Rotating before bounding: a compass model in a field on an open chain of four sites

Each site has a spin ½ with Pauli matrices X, Y, Z, and a string is a product of these. Enclose the lowest eigenvalue E₀ of
  (a) H = −2X₁X₂ − 2Z₂Z₃ − 2X₃X₄ − Z₁ − Z₂ − Z₃ − Z₄
  (b) H = −X₁X₂ − Z₂Z₃ − X₃X₄ − Y₁ − Y₂ − Y₃ − Y₄

Bounds, including intermediate ones, are rounded outwards (lower ones down, upper ones up). Percentages come from the rounded numbers as printed.

(a) A sum Σ aP of mutually anticommuting strings squares to Σ a², so it is at least −√(Σ a²). Splitting the terms into such groups,
  −2X₁X₂ − Z₂ ≥ −√(4 + 1) = −√5
  −2Z₂Z₃ − 2X₃X₄ ≥ −√(4 + 4) = −2√2
  −Z₁ − Z₃ − Z₄ ≥ −3 (term by term)
and E₀ ≥ −3 − 2√2 − √5 ≥ −8.0645.

A unitary U = exp(iθG/2) keeps the spectrum but changes this bound, so G and θ can be chosen to improve it. A string P that anticommutes with G becomes U†PU = cP + i·sPG, where c = cos θ and s = sin θ. G = X₁Y₂Z₃ with c = 0.6, s = 0.8 sends
  −2X₁X₂ → −1.2X₁X₂ + 1.6Z₂Z₃, −2Z₂Z₃ → −1.2Z₂Z₃ − 1.6X₁X₂, −2X₃X₄ → −1.2X₃X₄ − 1.6X₁Y₂Y₃X₄, −Z₁ → −0.6Z₁ + 0.8Y₁Y₂Z₃, −Z₂ → −0.6Z₂ − 0.8X₁X₂Z₃
and gives H′ = −2.8X₁X₂ + 0.4Z₂Z₃ − 1.2X₃X₄ − 1.6X₁Y₂Y₃X₄ − 0.6Z₁ + 0.8Y₁Y₂Z₃ − 0.6Z₂ − 0.8X₁X₂Z₃ − Z₃ − Z₄.
G = Y₃X₄ with c = 0.6, s = −0.8 sends
  0.4Z₂Z₃ → 0.24Z₂Z₃ − 0.32Z₂X₃X₄, −1.2X₃X₄ → −0.72X₃X₄ − 0.96Z₃, 0.8Y₁Y₂Z₃ → 0.48Y₁Y₂Z₃ − 0.64Y₁Y₂X₃X₄, −0.8X₁X₂Z₃ → −0.48X₁X₂Z₃ + 0.64X₁X₂X₃X₄, −Z₃ → −0.6Z₃ + 0.8X₃X₄, −Z₄ → −0.6Z₄ − 0.8Y₃Y₄
and gives H″ = −2.8X₁X₂ + 0.24Z₂Z₃ − 0.32Z₂X₃X₄ + 0.08X₃X₄ − 1.56Z₃ − 1.6X₁Y₂Y₃X₄ − 0.6Z₁ + 0.48Y₁Y₂Z₃ − 0.64Y₁Y₂X₃X₄ − 0.6Z₂ − 0.48X₁X₂Z₃ + 0.64X₁X₂X₃X₄ − 0.6Z₄ − 0.8Y₃Y₄.

Grouping again,
  −0.6Z₁ − 2.8X₁X₂ − 1.6X₁Y₂Y₃X₄ ≥ −3.281
  −0.6Z₂ − 0.48X₁X₂Z₃ + 0.64X₁X₂X₃X₄ ≥ −1
  −1.56Z₃ − 0.8Y₃Y₄ ≥ −1.754
  0.24Z₂Z₃ + 0.48Y₁Y₂Z₃ + 0.08X₃X₄ ≥ −0.543
  −0.32Z₂X₃X₄ − 0.64Y₁Y₂X₃X₄ − 0.6Z₄ ≥ −0.934
so E₀ ≥ −7.512.

For an upper bound, use the original H and take these blocks side by side (unnormalized, with Z = 1 on ↑):
  4|↑↑⟩ + |↓↓⟩ on sites 1 and 2, with ⟨Z₁⟩ = ⟨Z₂⟩ = 15/17, ⟨X₁X₂⟩ = 8/17
  4|↑↑⟩ + |↓↓⟩ on sites 3 and 4, with ⟨Z₃⟩ = ⟨Z₄⟩ = 15/17, ⟨X₃X₄⟩ = 8/17
A term's mean is the product of its parts' means in the blocks. This gives ⟨H⟩ = −2·(8/17) − 2·(15/17)·(15/17) − 2·(8/17) − 15/17 − 15/17 − 15/17 − 15/17 = −2014/289 ≤ −6.9688.

Hence −7.512 ≤ E₀ ≤ −6.9688, a gap of 7.8% of the trial energy's depth below the spectrum's mean (at 0). Numerically (uncertified) E₀ ≈ −6.9879, so the lower bound has 96% of the slack.

(b) Grouping the terms,
  −X₁X₂ − Y₂ ≥ −√(1 + 1) = −√2
  −Z₂Z₃ − Y₃ − X₃X₄ ≥ −√(1 + 1 + 1) = −√3
  −Y₁ − Y₄ ≥ −2 (term by term)
and E₀ ≥ −2 − √2 − √3 ≥ −5.1463.

G = Z₁X₂ with c = 0.6, s = 0.8 sends
  −X₁X₂ → −0.6X₁X₂ − 0.8Y₁, −Z₂Z₃ → −0.6Z₂Z₃ + 0.8Z₁Y₂Z₃, −Y₁ → −0.6Y₁ + 0.8X₁X₂, −Y₂ → −0.6Y₂ − 0.8Z₁Z₂
and gives H′ = 0.2X₁X₂ − 1.4Y₁ − 0.6Z₂Z₃ + 0.8Z₁Y₂Z₃ − X₃X₄ − 0.6Y₂ − 0.8Z₁Z₂ − Y₃ − Y₄.
G = X₃Z₄ with c = 0.6, s = 0.8 sends
  −0.6Z₂Z₃ → −0.36Z₂Z₃ + 0.48Z₂Y₃Z₄, 0.8Z₁Y₂Z₃ → 0.48Z₁Y₂Z₃ − 0.64Z₁Y₂Y₃Z₄, −X₃X₄ → −0.6X₃X₄ − 0.8Y₄, −Y₃ → −0.6Y₃ − 0.8Z₃Z₄, −Y₄ → −0.6Y₄ + 0.8X₃X₄
and gives H″ = 0.2X₁X₂ − 1.4Y₁ − 0.36Z₂Z₃ + 0.48Z₂Y₃Z₄ + 0.48Z₁Y₂Z₃ − 0.64Z₁Y₂Y₃Z₄ + 0.2X₃X₄ − 1.4Y₄ − 0.6Y₂ − 0.8Z₁Z₂ − 0.6Y₃ − 0.8Z₃Z₄.

Grouping again,
  −1.4Y₁ − 0.8Z₁Z₂ + 0.48Z₁Y₂Z₃ ≥ −1.683
  0.2X₁X₂ − 0.6Y₂ ≥ −0.633
  −0.36Z₂Z₃ − 0.6Y₃ + 0.2X₃X₄ ≥ −0.728
  −0.8Z₃Z₄ + 0.48Z₂Y₃Z₄ − 0.64Z₁Y₂Y₃Z₄ − 1.4Y₄ ≥ −1.8
so E₀ ≥ −4.844.

For an upper bound, use the original H and start from the state with Y₁ = Y₂ = Y₃ = Y₄ = 1. Apply U in turn for
  G = X₂Z₃, c₁ = 15/17, s₁ = −8/17
  G = X₃Z₄, c₂ = 12/13, s₂ = 5/13
  G = Z₁X₂, c₃ = 12/13, s₃ = 5/13
Only products of the fixed strings have nonzero means in the starting state, so ⟨X₁X₂⟩ = s₃ = 5/13, ⟨Z₂Z₃⟩ = −s₁c₂c₃ = 1152/2873, ⟨X₃X₄⟩ = s₂ = 5/13, ⟨Y₁⟩ = c₃ = 12/13, ⟨Y₂⟩ = c₁c₃ = 180/221, ⟨Y₃⟩ = c₁c₂ = 180/221, ⟨Y₄⟩ = c₂ = 12/13. This gives ⟨H⟩ = −5/13 − 1152/2873 − 5/13 − 12/13 − 180/221 − 180/221 − 12/13 ≤ −4.6453.

Hence −4.844 ≤ E₀ ≤ −4.6453, a gap of 4.3% of the trial energy's depth below the spectrum's mean (at 0). Numerically E₀ ≈ −4.6659, so the lower bound has 90% of the slack.